Choosing N-representability conditions beyond P, Q and G: 6 electrons in 5 orbitals of the molecule CC1OC=NS1 with its C1–C2 bond stretched to 3.20 Å

The molecule C₃H₅NOS (SMILES CC1OC=NS1, with its heavy atoms numbered from the left), with its C1–C2 bond stretched from 1.52 to 3.20 Å. Bond lengths in Å: C1–H7 1.09. We keep 6 electrons in 5 localized RHF/6-31G orbitals, and freeze the other 48. Filled in the mean field: 1 = σ(C1–H7), 2 = σ(C1–C2), 3 = p(S). Empty: 4 = σ*(C1–C2), 5 = σ*(C1–H7).

H = Σ h_pq E_pq + ½ Σ (pq|rs)(E_pq E_rs − δ_qr E_ps), where E_pq = a_p†a_q + b_p†b_q, and a and b annihilate up and down electrons. Our bounds are for this finite model, defined by these rounded integrals, with h_pq = h_qp, (pq|rs) = (qp|rs) = (rs|pq) and all others zero. Repulsion integrals under 6 were replaced by their mean field. All energies are in millihartree.
h11 = −2173, h22 = −1710, h33 = −1499, h44 = −1618, h55 = −1283, h12 = −13, h14 = −27, h15 = −106, h23 = 12, h24 = −102, h25 = −34, h34 = −77, h35 = −12, h45 = −43
(11|11) = 688, (11|22) = 280, (11|33) = 121, (11|44) = 337, (11|55) = 634, (22|22) = 416, (22|33) = 201, (22|44) = 386, (22|55) = 273, (33|33) = 450, (33|44) = 202, (33|55) = 121, (44|44) = 403, (44|55) = 330, (55|55) = 634
(12|12) = 14, (14|14) = 22, (15|15) = 157, (23|23) = 8, (24|24) = 160, (25|25) = 10, (34|34) = 22, (45|45) = 17
(11|12) = −10, (11|23) = 30, (11|24) = 129, (11|25) = 24, (11|34) = 46, (11|35) = 9, (22|12) = 14, (22|14) = 14, (22|15) = 45, (22|23) = −7, (22|24) = −54, (22|34) = 36, (22|45) = 6, (33|15) = 11, (33|23) = −13, (33|24) = −42, (33|34) = −56, (33|35) = −6, (44|12) = 12, (44|14) = 11, (44|15) = 71, (44|24) = 6, (44|34) = 40, (55|12) = −12, (55|15) = −19, (55|23) = 29, (55|24) = 125, (55|25) = 22, (55|34) = 45, (55|35) = 8
(12|14) = 17, (12|15) = 15, (12|25) = 6, (12|45) = 11, (14|15) = 8, (14|25) = 10, (14|45) = 16, (15|23) = 8, (15|24) = 40, (15|25) = −10, (15|34) = 12, (15|45) = −6, (23|24) = 32, (24|25) = 7, (24|34) = 14, (24|45) = −8, (25|45) = 11

How cheaply can we bound the energy E of the lowest singlet to within 0.1? The variational 2-RDM (two-electron reduced density matrix) lower bound, or bootstrap, is a semidefinite program. Its unknowns are the one- and two-body moments (expectation values), and it minimizes ⟨H⟩ under conditions that the true state meets. The moments that it finds, the minimizer, need not be those of any state. They can be taken real, and averaged over spin rotations. We start with the sum rules ⟨N⟩ = 6, ⟨E_pq N⟩ = 6⟨E_pq⟩ and ⟨S²⟩ = 0, and with ⟨O†O⟩ ≥ 0 for every O that removes two electrons (the P condition), adds two (Q) or moves one (G). At each step we try further conditions, going on to larger ones, up to a limit, if none gains much. We shortlist them by their results, and from that list keep the cheapest that meets the target, or else the cheapest that gains at least two thirds as much as the best.

For orbital 1, say, α1 = a1†a1, β1 = b1†b1, α1′ = 1 − α1, n1 = E11, m1 = 2 − n1, S1 is its spin, and z1 and d1 project on zero and double occupation. A configuration lists the number of electrons in each orbital. The upper bound comes from a trial state, here the lowest singlet eigenvector, at −6931.405. Its main configurations, with their weights rounded down, are 22200 83.6%, 20220 13.9%, 02202 0.68%, 21120 0.60%, 21210 0.54%, 11211 0.17%. Numbers are computed in floating point unless they are called proved. Proved bounds are rounded outwards. Unproved energies and gains can be off by 1 in their last digit, as we round them so that they add up. Working uses the printed numbers, an expectation value given without working uses the unrounded moments, and a 0 may be a small number rounded.

Step 1. P, Q and G give −6933.111, which leaves a gap of 1.706. We show a few of the moments, rounded, in units of 10⁻⁵. We mostly pick ones that differ a lot from the trial state's, or that a test below depends on.
moment | meaning | trial state | minimizer
m1m2 | holes in σ(C1–H7) times holes in σ(C1–C2) | 742 | 1558
m1n4 | holes in σ(C1–H7) times electrons in σ*(C1–C2) | 837 | 1675
m2n5 | holes in σ(C1–C2) times electrons in σ*(C1–H7) | 1008 | 1773
n4n5 | electrons in σ*(C1–C2) times electrons in σ*(C1–H7) | 897 | 1761
E51² | a pair from σ(C1–H7) to σ*(C1–H7) | −18006 | −18842
E21E54 | electrons from σ(C1–H7) to σ(C1–C2) and from σ*(C1–C2) to σ*(C1–H7) | −3711 | −5594
E41E52 | electrons from σ(C1–H7) to σ*(C1–C2) and from σ(C1–C2) to σ*(C1–H7) | −2719 | −5594
Against the trial state, the minimizer changes the terms of H that move no electrons by +1.82. Among the others, it saves most on moving a pair from σ(C1–H7) to σ*(C1–H7) (−1.31), then two electrons from σ(C1–H7) and σ(C1–C2) to σ*(C1–C2) and σ*(C1–H7) (−1.22), then a pair from σ(C1–H7) to σ*(C1–C2) (−0.81).

Erdahl's T1 condition is ⟨O†O + OO†⟩ ≥ 0 for any sum O of products of three annihilators. The three-body terms cancel. T2 is like T1, but for products of a creator followed by two annihilators. The negative eigenvalues of the whole T1 matrix, over spin orbitals, add up to −4021 in those units, with most weight on products of the orbitals 125 (17%), 145 (17%), 245 (13%) and 124 (13%). Those of T2 add up to −24015, led by 4†15 (8%), 2†15 (7%), 1†24 (6%) and 5†24 (5%).

To find the numbered tests, we scan thousands of simple inequalities at the minimizer, and pick a few that it breaks, favouring short ones with a large estimated gain. For contrast, we sometimes add one that it meets.

(1) This tests the amplitude for moving two electrons from σ(C1–H7) and σ*(C1–C2) to σ(C1–C2) and σ*(C1–H7) with the T1 operators u = a1b2a5, v = b1a2a5 and w = a1b1a4, writing (u,v) for ⟨u†v + vu†⟩.
(u,u) = ⟨α1β2α5 + α1′β2′α5′⟩ = ⟨α5 + α1′β2′ − α1′α5 − β2′α5⟩ = 1098 + 408 − 1033 − 451 = 22
(v,v) = ⟨β1α2α5 + β1′α2′α5′⟩ = ⟨α5 + β1′α2′ − β1′α5 − α2′α5⟩ = 1098 + 408 − 1006 − 435 = 65
(w,w) = ⟨α1β1α4 + α1′β1′α4′⟩ = ⟨α4 + α1′β1′ − α1′α4 − β1′α4⟩ = 15258 + 1005 − 412 − 426 = 15425
(u,v) = ⟨−a1†b2†b1a2⟩ = −36
(u,w) = ⟨a5†b2†b1a4⟩ = −1379
(v,w) = ⟨−a2†a5†a4a1⟩ = 1418
For O = 7u − 5v + w, (O,O) = 49(22) + 25(65) + 15425 − 70(−36) + 14(−1379) − 10(1418) = −12838, which is impossible. The trial state gives 7207. Mixing in 12838/20045 ≈ 64% of the trial state would repair it, so alone it can close at most that much of the gap.

(2) X = n5 − m1, the electrons in σ(C1–H7) and σ*(C1–H7) less 2, takes integer values, so X² ≥ X.
⟨X⟩ = ⟨n5 − m1⟩ = 2196 − 2108 = 88
⟨X²⟩ = ⟨m1 + n5 + 2 z1 + 2 d5 − 2 m1n5⟩ = 2108 + 2196 + 2(1005) + 2(991) − 2(4078) = 140
⟨½X(X − 1)⟩ = ½(140) − ½(88) = 26, so it holds. The trial state gives 55.

Three sets in braces give the orbitals for each of O's three factors. Doublet or quartet limits O to that spin. We can ask that a few orbitals have a positive reduced density matrix, with only the electron numbers and spins that the other orbitals can complete. Its higher moments are new unknowns, shared with any other condition on those orbitals.
A condition's cost is its number of Lagrange multipliers: one for an equation or inequality, and r(r + 1)/2 for each spin block with r rows, which makes 1000 for P, Q and G. Its least eigenvalue is that of its matrix at the current minimizer, in the moments' units, with a row for each distinct product of operators. Its gain is the rise in the bound when we add it and solve again. A density matrix has a row for each allowed state. Higher moments are chosen to make the least eigenvalue as large as possible, even where kept conditions share them.
To search for good orbitals for a type of condition, we estimate the gains of many choices, solve with up to three of the most promising, and list the best. Other candidates may just take the orbitals of a numbered test. In all we solve with 12 conditions, and list 6.
condition | cost | least eigenvalue | gain
(1) alone | 1 | – | 0.284
(1) with any coefficients | 6 | −173 | 0.299
density matrix of {1,4} | 15 | −2.5 | 0.001
quartet T2 on {1,2,5}†{1,5}{4,5} | 45 | −125 | 0.552
T2 on {1,2}†{1}{4,5} | 46 | −122 | 0.364
T1 on {5}{1,2,5}{1,4,5} | 61 | −249 | 0.782
We keep quartet T2 on {1,2,5}†{1,5}{4,5}, and the gap falls to 1.154.

Step 2. The unit is now 10⁻⁴.
moment | meaning | trial state | minimizer
m1 | holes in σ(C1–H7) | 192 | 216
m1n4 | holes in σ(C1–H7) times electrons in σ*(C1–C2) | 84 | 133
m1n5 | holes in σ(C1–H7) times electrons in σ*(C1–H7) | 354 | 381
E21² | a pair from σ(C1–H7) to σ(C1–C2) | 87 | 228
E41E52 | electrons from σ(C1–H7) to σ*(C1–C2) and from σ(C1–C2) to σ*(C1–H7) | −272 | −485

The negative eigenvalues of T1 add up to −193, led by 125 (18%), 145 (16%), 245 (11%) and 124 (11%). Those of T2 add up to −1114, led by 4†15 (9%), 2†15 (8%), 1†24 (8%) and 2†24 (6%).

(3) This tests the amplitude for moving a pair from σ(C1–H7) to σ(C1–C2) with the T1 operators u = a1b1a5, v = a1b1a4 and w = a2b2a5.
(u,u) = ⟨α1β1α5 + α1′β1′α5′⟩ = ⟨α5 + α1′β1′ − α1′α5 − β1′α5⟩ = 104 + 93 − 97 − 94 = 6
(v,v) = ⟨α1β1α4 + α1′β1′α4′⟩ = ⟨α4 + α1′β1′ − α1′α4 − β1′α4⟩ = 1523 + 93 − 34 − 33 = 1549
(w,w) = ⟨α2β2α5 + α2′β2′α5′⟩ = ⟨α5 + α2′β2′ − α2′α5 − β2′α5⟩ = 104 + 1415 − 28 − 30 = 1461
(u,v) = ⟨a5†a4 − a5†a4α1′ − a5†a4β1′⟩ = 102 − 5 − 4 = 93
(u,w) = ⟨a2†b2†b1a1⟩ = 114
(v,w) = 0
For O = 17u − v − w, (O,O) = 289(6) + 1549 + 1461 − 34(93) − 34(114) + 2(0) = −2294, which is impossible. The trial state gives 825. So alone it can close at most 2294/3119 ≈ 74% of the gap.

We solve with 12 conditions, and list 7.
condition | cost | least eigenvalue | gain
(3) alone | 1 | – | 0.243
(3) with any coefficients | 6 | −7.9 | 0.259
T1 on {5}{1,2}{1,2} | 11 | −8.3 | 0.176
T2 on {2,4}†{1}{5} | 13 | −1.1 | 0.005
density matrix of {1,2} | 15 | 1.2 | 0.000
quartet T2 on {1,2,4}†{1,5}{4,5} | 45 | −9.9 | 0.271
T1 on {5}{1,2,5}{1,4,5} | 61 | −15 | 0.499
We keep T1 on {5}{1,2,5}{1,4,5}, and the gap falls to 0.655.

Step 3.
moment | meaning | trial state | minimizer
m1n4 | holes in σ(C1–H7) times electrons in σ*(C1–C2) | 84 | 126
m1n5 | holes in σ(C1–H7) times electrons in σ*(C1–H7) | 354 | 365
n4n5 | electrons in σ*(C1–C2) times electrons in σ*(C1–H7) | 90 | 122
E21² | a pair from σ(C1–H7) to σ(C1–C2) | 87 | 155
E51E42 | electrons from σ(C1–H7) to σ*(C1–H7) and from σ(C1–C2) to σ*(C1–C2) | −499 | −608

The negative eigenvalues of T1 add up to −123, led by 125 (18%), 145 (17%), 245 (13%) and 124 (13%). Those of T2 add up to −695, led by 4†15 (8%), 4†24 (6%), 2†24 (6%) and 5†45 (6%).

(4) This tests the amplitude for moving an electron from σ*(C1–C2) to σ*(C1–H7) with the T1 operators u = a1b1a5, v = b1a2a5, w = a1b1a4 and x = a2b2a5.
(u,u) = ⟨α1β1α5 + α1′β1′α5′⟩ = ⟨α5 + α1′β1′ − α1′α5 − β1′α5⟩ = 8
(v,v) = ⟨β1α2α5 + β1′α2′α5′⟩ = ⟨α5 + β1′α2′ − β1′α5 − α2′α5⟩ = 15
(w,w) = ⟨α1β1α4 + α1′β1′α4′⟩ = ⟨α4 + α1′β1′ − α1′α4 − β1′α4⟩ = 1540
(x,x) = ⟨α2β2α5 + α2′β2′α5′⟩ = ⟨α5 + α2′β2′ − α2′α5 − β2′α5⟩ = 1455
(u,v) = ⟨a2†a1β1′ − a2†a1α5⟩ = 3
(u,w) = ⟨a5†a4 − a5†a4α1′ − a5†a4β1′⟩ = 98
(u,x) = ⟨a2†b2†b1a1⟩ = 77
(v,w) = ⟨−a2†a5†a4a1⟩ = 123
(v,x) = ⟨b2†b1α2′ − b2†b1α5⟩ = −22
(w,x) = 0
For O = 20u + 9v − 2w − x, (O,O) = 400(8) + 81(15) + 4(1540) + 1455 + 360(3) − 80(98) − 40(77) − 36(123) − 18(−22) + 4(0) = −1842, which is impossible. The trial state gives 1118. So alone it can close at most 1842/2960 ≈ 62% of the gap.

T2′ extends T2 by letting each of its two squares add its own single annihilators, on any of the same orbitals, to O. Braces limit O to some orbitals.
We solve with 19 conditions, and list 10.
condition | cost | least eigenvalue | gain
(4) alone | 1 | – | 0.068
density matrix of {1,2} | 15 | 1.4 | 0.000
T1 on {1,4,5} | 37 | −4.3 | 0.213
T1 on {1,2}{1,2}{4,5} | 39 | −5.4 | 0.110
quartet T2 on {1,2,4}†{1,5}{4,5} | 45 | −4.8 | 0.071
quartet T2 on {1,4,5} | 45 | −7.1 | 0.075
T2 on {4,5}†{1}{4,5} | 46 | −1.7 | 0.009
T2 on {1,4,5}†{5}{1,4} | 99 | −4.3 | 0.024
T2′ on {1,4}†{5}{1,4} | 115 | −1.4 | 0.008
T1 on {4,5}{1,2,5}{1,4,5} | 146 | −8.6 | 0.281
We keep T1 on {1,4,5}, and the gap falls to 0.442.

Step 4.
moment | meaning | trial state | minimizer
m1n4 | holes in σ(C1–H7) times electrons in σ*(C1–C2) | 84 | 105
n4n5 | electrons in σ*(C1–C2) times electrons in σ*(C1–H7) | 90 | 107
S2·S4 | spin correlation of σ(C1–C2) and σ*(C1–C2) | −44 | −41
E51 | an electron from σ(C1–H7) to σ*(C1–H7) | −180 | −178
E51E42 | electrons from σ(C1–H7) to σ*(C1–H7) and from σ(C1–C2) to σ*(C1–C2) | −499 | −604
Against the trial state, the minimizer changes the terms of H that move no electrons by +0.41. Among the others, it saves most on moving two electrons from σ(C1–H7) and σ(C1–C2) to σ*(C1–C2) and σ*(C1–H7) (−0.87).

The negative eigenvalues of T1 add up to −86, led by 125 (18%), 124 (17%), 145 (17%) and 245 (14%). Those of T2 add up to −515, led by 4†24 (8%), 2†24 (7%), 4†15 (6%) and 5†45 (5%).

The stability condition is ⟨[O†, [H, O]]⟩ ≥ 0 for every combination O of the E_pq, which keeps N and S and so can't lower the energy.
We solve with 21 conditions, and list 10.
condition | cost | least eigenvalue | gain
density matrix of {1,2} | 15 | 1.0 | 0.000
T1 on {1,2}{1,2}{4,5} | 39 | −1.1 | 0.003
T2′ on {1,2} | 81 | 4.1 | 0.000
quartet T2 on {1,2,3,4,5}†{1,5}{4,5} | 120 | −4.6 | 0.065
T2 on {4,5}†{1,4}{1,5} | 126 | −3.4 | 0.013
T1 on {4,5}{1,2,5}{1,4,5} | 146 | −3.6 | 0.068
T1 on {1,2,4,5} | 220 | −7.3 | 0.200
density matrices of {1,2,5}, {1,4,5} and {2,4,5} | 273 | −0.50 | 0.074
T2 on {1,5}†{1,5}{1,2,4} | 308 | −3.7 | 0.045
stability condition | 325 | – | 0.000
The last addition has cut the gain of T1 on {1,2}{1,2}{4,5} from 0.110 to 0.003. We keep T1 on {1,2,4,5}, and the gap falls to 0.242.

Step 5. The unit is now 10⁻⁵.
moment | meaning | trial state | minimizer
m1m2 | holes in σ(C1–H7) times holes in σ(C1–C2) | 742 | 613
m1m3 | holes in σ(C1–H7) times holes in p(S) | 27 | 165
m3n5 | holes in p(S) times electrons in σ*(C1–H7) | 34 | 182
E51 | an electron from σ(C1–H7) to σ*(C1–H7) | −1800 | −1788
E51E42 | electrons from σ(C1–H7) to σ*(C1–H7) and from σ(C1–C2) to σ*(C1–C2) | −4993 | −5387

The negative eigenvalues of T1 add up to −368, led by 124 (25%), 245 (17%), 355 (13%) and 145 (10%). Those of T2 add up to −2972, led by 1†35 (8%), 4†24 (6%), 2†24 (5%) and 2†12 (5%).

We solve with 11 conditions, and list 5.
condition | cost | least eigenvalue | gain
density matrix of {2,4,5} | 91 | −1.3 | 0.025
T2 on {2,3,4}†{4}{1,5} | 99 | −21 | 0.032
quartet T2 on {1,2,3,4,5}†{1,5}{2,5} | 120 | −6.4 | 0.006
density matrices of {1,2,5}, {1,4,5} and {2,4,5} | 273 | −1.7 | 0.061
T1 on {1,4,5}{1,4,5}{2,3,4,5} | 379 | −36 | 0.100
We keep T1 on {1,4,5}{1,4,5}{2,3,4,5}, and the gap falls to 0.142.

Step 6.
moment | meaning | trial state | minimizer
m1m2 | holes in σ(C1–H7) times holes in σ(C1–C2) | 742 | 568
m1n4 | holes in σ(C1–H7) times electrons in σ*(C1–C2) | 837 | 683
m2n5 | holes in σ(C1–C2) times electrons in σ*(C1–H7) | 1008 | 842
E51 | an electron from σ(C1–H7) to σ*(C1–H7) | −1800 | −1799
E42² | a pair from σ(C1–C2) to σ*(C1–C2) | −68834 | −68881

The negative eigenvalues of T1 add up to −135, led by 344 (12%), 125 (12%), 245 (11%) and 145 (11%). Those of T2 add up to −1262, led by 4†24 (8%), 1†35 (7%), 2†24 (6%) and 4†15 (4%).

We solve with 15 conditions, and list 8.
condition | cost | least eigenvalue | gain
density matrix of {1,2,5} | 91 | −1.1 | 0.008
density matrices of {1,2,5}, {1,4,5} and {2,4,5} | 273 | −1.1 | 0.026
density matrices of {1,2,3}, {1,2,4} and {1,2,5} | 273 | −1.5 | 0.016
quartet T2 on {1,2,3,4}†{1,4,5}{2,4,5} | 300 | −10 | 0.028
T2 on {1,2,3,4}†{5}{2,3,4} | 378 | −2.8 | 0.011
density matrix of {1,2,4,5} | 475 | −3.3 | 0.098
all of T1 | 875 | −20 | 0.055
T2′ on {2,3,4}†{4,5}{2,3,4} | 981 | −4.3 | 0.013
We keep the density matrix of {1,2,4,5}, and the gap falls to 0.044.

These six additions cost 1217, and meet the target. Leaving out each addition in turn would lose 0.000, 0.000, 0.000, 0.000, 0.003 and 0.098. So T1 on {1,4,5}{1,4,5}{2,3,4,5}, the costliest that the target can spare, could now be dropped, which would save 379 and leave a gap of 0.047. For comparison, P, Q and G would leave 0.087 with all of T1 at a cost of 875, or 0.003 with all of T2′ at a cost of 10455.

For the conditions that we kept, the Lagrange multipliers write H as a constant plus terms with nonnegative expectation values (a sum-of-squares certificate, too long to print). Rounding them and the trial state, checking in exact arithmetic and rounding the result outwards proves −6931.450 ≤ E ≤ −6931.405.
Evaluating the certificate in the trial state shows where the remaining gap is, rounded so as to add up: 0.001 in P, 0.004 in Q, 0.033 in G, 0.003 in T1 on {1,4,5}{1,4,5}{2,3,4,5} and 0.003 in the density matrix of {1,2,4,5}. The other conditions have under 0.001 each.